One electron on the bare nuclei of C₄H₃NO (SMILES C=C(C#N)C=O)

The 9 nuclei of C₄H₃NO are fixed by this idealized Z-matrix, in bohr and degrees:
C1
C2 C1 2.55
C3 C2 2.7 C1 122
N4 C3 2.2 C2 180
C5 C2 2.8 C1 120 C3 180
O6 C5 2.3 C2 124 C1 0
H7 C1 2.05 C2 121 C3 180
H8 C1 2.05 C2 122 C3 0
H9 C5 2.1 C2 115 C1 180
One nonrelativistic electron in ℝ³ has H = −½Δ − Σ Zᵢ/rᵢ in atomic units. We enclose the deepest levels of this ion, C₄H₃NO⁴¹⁺.

Bounds are rounded outwards (lower ones down, upper ones up). Percentages come from the printed numbers.

Near a nucleus Z, the other 8 attract by Φ + U₁ + U₂ + …, where the multipole Uₗ has the angular mean square (Mₗrˡ)²/(2l+1), so M₁ is the field. Its 1s level should be near e = −Z²/2 − Φ. Distances are shown rounded, but all sums use them unrounded.
C1: Φ = 6/2.55 + 6/4.59 + 7/6.61 + 6/4.63 + 8/5.37 + 2×1/2.05 + 1/6.44 ≈ 8.633, so e ≈ −26.633. The fields, 0.92 from C2, 0.28 from C3, 0.28 from C5, 0.28 from O6 and 4 more, combine to M₁ = 1.47; M₂ = 0.477 and M₃ = 0.204.
C2: Φ = 6/2.55 + 6/2.7 + 7/4.9 + 6/2.8 + 8/4.51 + 1/4.01 + 1/4.03 + 1/4.15 ≈ 10.659, so e ≈ −28.659. The fields, 0.92 from C1, 0.82 from C3, 0.77 from C5, 0.39 from O6 and 4 more, combine to M₁ = 0.143; M₂ = 0.568 and M₃ = 0.295.
C3: Φ = 6/4.59 + 6/2.7 + 7/2.2 + 6/4.71 + 8/6.86 + 1/6.46 + 1/5.10 + 1/4.98 ≈ 9.701, so e ≈ −27.701. The fields, 1.4 from N4, 0.82 from C2, 0.28 from C1, 0.27 from C5 and 4 more, combine to M₁ = 0.108; M₂ = 1.06 and M₃ = 0.177.
N4: Φ = 6/6.61 + 6/4.9 + 6/2.2 + 6/6.69 + 8/8.92 + 1/8.57 + 1/6.69 + 1/6.46 ≈ 7.073, so e ≈ −31.573. The fields, 1.2 from C3, 0.25 from C2, 0.14 from C1, 0.13 from C5 and 4 more, combine to M₁ = 1.89; M₂ = 0.662 and M₃ = 0.272.
C5: Φ = 6/4.63 + 6/2.8 + 6/4.71 + 7/6.69 + 8/2.3 + 1/5.05 + 1/6.53 + 1/2.1 ≈ 10.062, so e ≈ −28.062. The fields, 1.5 from O6, 0.77 from C2, 0.28 from C1, 0.27 from C3 and 4 more, combine to M₁ = 1.09; M₂ = 0.757 and M₃ = 0.362.
O6: Φ = 6/5.37 + 6/4.51 + 6/6.86 + 7/8.92 + 6/2.3 + 1/4.84 + 1/7.42 + 1/3.83 ≈ 7.318, so e ≈ −39.318. The fields, 1.1 from C5, 0.30 from C2, 0.21 from C1, 0.13 from C3 and 4 more, combine to M₁ = 1.82; M₂ = 0.570 and M₃ = 0.221.

Cutting space into disjoint balls and their exterior, with Neumann conditions, lowers every level. For a nucleus alone in a ball of radius d, the slopes of hydrogen's regular s and p solutions at Zd give floors, in units of Z²: O (d = 1) has its first two levels above −0.501×64 and −0.159×64; N (d = 0.8) has its first two levels above −0.503×49 and −0.181×49; C (d = 0.9) has its first two levels above −0.504×36 and −0.183×36; H (d = 0.6) has no level under −2.557. In C2's ball the others attract by at most Σ Z/(distance − 0.9) ≈ 6/1.65 + 6/1.8 + 7/4 + 6/1.9 + 8/3.61 + 1/3.11 + 1/3.13 + 1/3.25, which rounds up to 15.1. The exterior's potential is harmonic, so it is lowest on some ball's surface. For each ball, here are that attraction, the floors under its first two levels, and the floor under the potential on its surface.
ball | others | first | second | surface
C1 | 11.9 | −30.1 | −18.5 | −18.6
C2 | 15.1 | −33.3 | −21.7 | −21.8
C3 | 14.0 | −32.2 | −20.6 | −20.7
N4 | 9.3 | −34.0 | −18.2 | −18.1
C5 | 14.6 | −32.8 | −21.2 | −21.3
O6 | 10.4 | −42.5 | −20.6 | −18.4
H9 (the worst H) | 12.1 | −14.7 | – | −13.8
So at most 6 levels lie under ρ = −21.8, set by C2's surface, and the ground energy is at least −42.5, against −882 for the united atom.

With that count, Temple's lower bound lies about σ²/(−21.8 − e) under the energy of a trial function with variance σ². A plain 1s has σ² ≈ M₁²/Z² + 9M₂²/2Z⁴ + 45M₃²/Z⁶. The factor 1 + Σ Uₗ(1/(lZ²) + r/((l+1)Z)), over l ≤ L, cancels those multipoles and gains about 9M₁²/4Z⁴ + 15M₂²/2Z⁶ + 525M₃²/8Z⁸.
C1: σ² ≈ 1.47²/36 + 0.477²/288 + 0.204²/1037 ≈ 0.061, and with every remainder bounded it is at most 0.061, costing 0.061/4.83 = 0.013. Polarizing gains 0.0038 + 3.7×10⁻⁵ + 1.6×10⁻⁶, and leaves σ² ≤ 0.0014, 0.00021, 0.00015 for L = 1, 2, 3.
C2: σ² ≈ 0.143²/36 + 0.568²/288 + 0.295²/1037 ≈ 0.0018, and with every remainder bounded it is at most 0.0019, costing 0.0019/6.86 = 0.00028. Polarizing gains 3.6×10⁻⁵ + 5.2×10⁻⁵ + 3.4×10⁻⁶, and leaves σ² ≤ 0.0013, 0.00010, 5.6×10⁻⁶ for L = 1, 2, 3.
C3: σ² ≈ 0.108²/36 + 1.06²/288 + 0.177²/1037 ≈ 0.0043, and with every remainder bounded it is at most 0.0045, costing 0.0045/5.90 = 0.00076. Polarizing gains 2.0×10⁻⁵ + 0.00018 + 1.2×10⁻⁶, and leaves σ² ≤ 0.0042, 8.0×10⁻⁵, 4.6×10⁻⁵ for L = 1, 2, 3.
N4: σ² ≈ 1.89²/49 + 0.662²/534 + 0.272²/2614 ≈ 0.074, and with every remainder bounded it is at most 0.074, costing 0.074/9.77 = 0.0076. Polarizing gains 0.0033 + 2.8×10⁻⁵ + 8.4×10⁻⁷, and leaves σ² ≤ 0.0014, 0.00015, 0.00011 for L = 1, 2, 3.
C5: σ² ≈ 1.09²/36 + 0.757²/288 + 0.362²/1037 ≈ 0.035, and with every remainder bounded it is at most 0.036, costing 0.036/6.26 = 0.0058. Polarizing gains 0.0021 + 9.2×10⁻⁵ + 5.1×10⁻⁶, and leaves σ² ≤ 0.0024, 0.00026, 7.8×10⁻⁵ for L = 1, 2, 3.
O6: σ² ≈ 1.82²/64 + 0.570²/910 + 0.221²/5825 ≈ 0.052, and with every remainder bounded it is at most 0.053, costing 0.053/17.5 = 0.0030. Polarizing gains 0.0018 + 9.3×10⁻⁶ + 1.9×10⁻⁷, and leaves σ² ≤ 0.00052, 4.0×10⁻⁵, 2.8×10⁻⁵ for L = 1, 2, 3.

Lehmann's method treats the 6 functions together: if (H−λ)(H−ρ) is negative on the span of m of them, m levels lie between λ and ρ. Terms between sites are bounded by Cauchy–Schwarz. This and Ritz's upper bounds take 0.7 s of interval arithmetic. The table has each level's enclosure without polarization, its widths before rounding as L grows, and the best enclosure.
level | near | L=0 | widths at L=1, 2, 3 | best | width/Φ
1 | O6 | [−39.3209, −39.3179] | 3×10⁻⁵, 2×10⁻⁶, 1×10⁻⁶ | [−39.319748, −39.319746] | 3×10⁻⁵%
2 | N4 | [−31.5811, −31.5734] | 0.0001, 1×10⁻⁵, 1×10⁻⁵ | [−31.576860, −31.576849] | 0.0002%
3 | C2 | [−28.65942, −28.65915] | 0.0002, 2×10⁻⁵, 1×10⁻⁶ | [−28.659245, −28.659243] | 2×10⁻⁵%
4 | C5 | [−28.0678, −28.0621] | 0.0004, 4×10⁻⁵, 1×10⁻⁵ | [−28.06428, −28.06426] | 0.0002%
5 | C3 | [−27.70180, −27.70103] | 0.0007, 2×10⁻⁵, 1×10⁻⁵ | [−27.70125, −27.70123] | 0.0002%
6 | C1 | [−26.646, −26.632] | 0.0003, 4×10⁻⁵, 3×10⁻⁵ | [−26.63670, −26.63666] | 0.0005%

The C levels spread over at least 2.02, from C2 up to C1. To more digits C1's e is in [−26.6328699, −26.6328698], so level 6 lies between 0.00379 and 0.00384 below it. The balls' −42.5 was 8.1% too low.